Weighted cluster bounds for the extended Hubbard model on the anisotropic triangular lattice at n = 5/3

Spin-½ electrons move on an infinite two-dimensional lattice. The bond vectors, in the lattice basis, are of two types:
  α (sides): (1,0), (0,1), with t = 1, V = 2
  β (one diagonal): (1,1), with t = 0.3, V = 0.6
Each site has six bonds.

  H = Σ_bonds [−t T_ij + V n_i n_j] + Σ_sites U d_i,

with T_ij = Σ_σ (c†_iσ c_jσ + h.c.), n_i = n_i↑ + n_i↓ and d_i = n_i↑ n_i↓. Here U = 8. There are n = 5/3 electrons per site, and e is the ground-state energy per site. How well do clusters of 2 to 8 sites bound e from below?

Bounds are rounded outwards (lower ones down, upper ones up), and levels are rounded down unless marked “about”. Unless stated otherwise, gaps and percentages come from the printed numbers.

Single bonds. Sharing each site's terms equally among its bonds writes H − μ Σ n_i, with μ = 29, as a sum of two-site operators h.
  α, 2 per cell: h = −T_12 + 2 n_1 n_2 + (4/3)(d_1 + d_2) − (29/6)(n_1 + n_2). Its covalent and even ionic singlets form [[−23/3, −2], [−2, −25/3]]. With N = 0 to 4 electrons the lowest levels are 0, −35/6, −8 − (1/3)√37 ≥ −10.0276, −61/6 and −26/3.
  β, 1 per cell: h = −0.3 T_12 + 0.6 n_1 n_2 + (4/3)(d_1 + d_2) − (29/6)(n_1 + n_2). Its covalent and even ionic singlets form [[−136/15, −0.6], [−0.6, −25/3]]. The levels are 0, −77/15, −8.7 − (1/30)√445 ≥ −9.4032, −184/15 and −214/15.
A cell has ⟨Σ n_i⟩ = 5/3, so e ≥ 2 × (−10.1667) − 14.2667 + 29 × 5/3 ≥ 13.7332.

Upper bounds come from trial states. Uncorrelated sites, filled at random so as to minimize just the on-site terms, have energy 163/9. A Hartree–Fock state in a quadrupled cell (local spins up to 0.21, hardly any net spin, densities that differ by up to 0.23 on equivalent sites) gives e ≤ 17.2490. Separate strips holding 5/6 of the bonds, in matrix-product states of bond dimension 120, give e ≤ 17.1813. A gap is the distance from a lower bound to 17.1813, relative to the energy 163/9 − 17.1813 ≈ 0.9298 gained over the uncorrelated sites.

Anderson's clusters. Averaging a ground state over the lattice's symmetries keeps its energy and gives equivalent terms equal means. So if a cluster operator h has the same total coefficient, for each type of term, as one cell of H − μ Σ n_i, then e − (5/3)μ = ⟨h⟩, which is at least the lowest level λ of h over all sectors of particle number and Sᶻ. Each bound has its own best μ, and a cluster's means refer to a mixture of the lowest states of h with the right density. The table gives the lower bound on e when each total is shared equally, and when the shares are optimized. Sites are named by position, so 10 is the site at (1,0).
row | sites | shape | bonds | largest sector | equal weights | optimized | gap | seconds
(a) | 00 01 11 | triangle | 2α 1β | 9 | 15.1851 | 16.4666 | 77% | <0.1
(b) | 00 01 10 11 | two triangles | 4α 1β | 36 | 16.5835 | 16.7517 | 46% | <0.1
(c) | 00 01 02 11 12 | three triangles | 5α 2β | 100 | 15.3490 | 16.8084 | 40% | 0.3
(d) | 00 01 02 10 11 12 | four triangles | 7α 2β | 400 | 15.7477 | 16.8186 | 39% | 0.5
(e) | 00 01 10 11 12 21 | four triangles | 6α 3β | 400 | 13.2796 | 16.8580 | 35% | 0.6
(f) | 00 01 10 11 12 21 22 | six triangles | 8α 4β | 1225 | 14.6892 | 16.8803 | 32% | 1
(g) | 00 01 02 10 11 12 21 22 | seven triangles | 10α 4β | 4900 | 15.3904 | 16.9123 | 29% | 10
With equal weights (c), (d), (e), (f) and (g) each lose to some smaller cluster. Optimized, (b) with 4 sites beats every equal-weight row.

Number the sites as listed, from 1. Row (a) has bonds α 12 23, β 13. Its optimized weights, at μ = 26.25, round to
  h = −2(T_12 + T_23)/2 − 0.3 T_13 + 6.7(d_1 + d_3)/2 + 1.3 d_2 + 4(n_1 n_2 + n_2 n_3)/2 + 0.6 n_1 n_3 − 16.13(n_1 + n_3)/2 − 10.12 n_2.
With 0, 1, 2, … electrons the lowest levels are about 0.00, −10.91, −20.27, −24.44, −27.20, −27.283, −26.10. The proved minimum gives e ≥ −27.2834 + 26.25 × 5/3 = 16.4666.

Row (d) has bonds α 12 14 23 25 36 45 56, β 15 26. Its optimized weights, at μ = 26.63, round to
  h = −0.58(T_12 + T_56)/2 − 0.15(T_14 + T_36)/2 − 0.13(T_23 + T_45)/2 − 1.14 T_25 − 0.3(T_15 + T_26)/2 + 0.52(d_1 + d_6)/2 + 6.78(d_2 + d_5)/2 + 0.7(d_3 + d_4)/2 + 1.23(n_1 n_2 + n_5 n_6)/2 + 0.32(n_1 n_4 + n_3 n_6)/2 + 2.26(n_2 n_3 + n_4 n_5)/2 + 0.19 n_2 n_5 + 0.6(n_1 n_5 + n_2 n_6)/2 − 4.53(n_1 + n_6)/2 − 16.71(n_2 + n_5)/2 − 5.39(n_3 + n_4)/2.
The levels are about 0.00, −9.52, −17.76, −22.52, −25.98, −26.51, −27.01, −27.32, −27.581, −27.571, −27.565, −27.556, −26.86. The proved minimum gives e ≥ −27.5808 + 26.63 × 5/3 ≥ 16.8025. A separate certificate, not shown, has less rounded coefficients, and its own minimum over all particle numbers gives 16.8186.

Row (e) has bonds α 12 13 24 34 45 46, β 14 25 36. Its optimized weights, at μ = 26.41, round to
  h = −0.02(T_12 + T_13)/2 − 1.05(T_24 + T_34)/2 − 0.93(T_45 + T_46)/2 + 0.06 T_14 − 0.36(T_25 + T_36)/2 + 0.08 d_1 + 1.03(d_2 + d_3)/2 + 6.32 d_4 + 0.57(d_5 + d_6)/2 + 0.18(n_1 n_2 + n_1 n_3)/2 + 1.94(n_2 n_4 + n_3 n_4)/2 + 1.88(n_4 n_5 + n_4 n_6)/2 + 0.59 n_1 n_4 + 0.01(n_2 n_5 + n_3 n_6)/2 − 1.45 n_1 − 5.21(n_2 + n_3)/2 − 15.53 n_4 − 4.22(n_5 + n_6)/2.
The levels are about 0.00, −15.61, −24.99, −25.76, −26.44, −26.83, −27.07, −27.126, −27.146, −27.147, −27.159, −27.166, −26.42. The proved minimum gives e ≥ −27.1657 + 26.41 × 5/3 ≥ 16.8509. A separate certificate with less rounded coefficients gives 16.8580.

Row (f) has bonds α 12 13 24 34 45 46 57 67, β 14 25 36 47. In its certificate, at μ = 26.09, h is the sum over rows of the coefficient times the average of the operators.
operators | equal share | mean at equal shares (uncertified) | optimized coefficient, rounded
T_ij on α bonds, total −2:
  T_12, T_13, T_57, T_67 | 1/2 | 0.09 | −0.12
  T_24, T_34, T_45, T_46 | 1/2 | 0.49 | −1.88
T_ij on β bonds, total −0.3:
  T_14, T_47 | 1/2 | 0.01 | 0.04
  T_25, T_36 | 1/2 | −0.03 | −0.34
d_i, total 8:
  d_1, d_7 | 2/7 | 0.86 | 0.28
  d_2, d_3, d_5, d_6 | 4/7 | 0.95 | 2.13
  d_4 | 1/7 | 0.004 | 5.59
n_i n_j on α bonds, total 4:
  n_1 n_2, n_1 n_3, n_5 n_7, n_6 n_7 | 1/2 | 3.64 | 0.55
  n_2 n_4, n_3 n_4, n_4 n_5, n_4 n_6 | 1/2 | 0.23 | 3.45
n_i n_j on β bonds, total 0.6:
  n_1 n_4, n_4 n_7 | 1/2 | 0.25 | 0.64
  n_2 n_5, n_3 n_6 | 1/2 | 3.81 | −0.04
n_i, total −26.09:
  n_1, n_7 | 2/7 | 1.86 | −2.37
  n_2, n_3, n_5, n_6 | 4/7 | 1.95 | −9.66
  n_4 | 1/7 | 0.13 | −14.06
The levels are about 0.00, −14.14, −22.79, −23.68, −24.52, −25.17, −25.74, −26.05, −26.32, −26.49, −26.608, −26.610, −26.604, −26.54, −25.78. The proved minimum gives e ≥ −26.6105 + 26.09 × 5/3 ≥ 16.8728. A separate certificate with less rounded coefficients gives 16.8803. Equal weights let ⟨n_2 n_5⟩ exceed ⟨n_1 n_4⟩ by 3.56, and the optimum brings both to about 2.77.

Reweighting (f) gains 2.1911, or 88% of its gap at equal weights. By the unrounded bounds of separate runs, reweighting only n_i gives 96% of that gain, only n_i n_j gives 95%, only d_i gives 91% and only T_ij gives 8%. Reweighting all but n_i gives 96%, all but n_i n_j gives 98%, all but d_i gives 99% and all but T_ij gives 99%.

The gap 0.3010 of (f) splits among the terms of H by the difference of their uncertified means:
term | coefficient per site | mean in the bound | in the best trial state | part of the gap
T_ij on α bonds | −2 | 0.5803 | 0.4042 | 0.3522
T_ij on β bonds | −0.3 | −0.4394 | −0.2007 | −0.0716
d_i | 8 | 0.6729 | 0.6705 | −0.0192
n_i n_j on α bonds | 4 | 2.7155 | 2.7253 | 0.0392
n_i n_j on β bonds | 0.6 | 2.7733 | 2.7739 | 0.0004

Result: 16.9123 ≤ e ≤ 17.1813, a gap of 29%. The lower bound comes from row (g), by a separate certificate that is not shown. The best mean-field energy found, 17.2490, is too high by 0.0677 to 0.3367.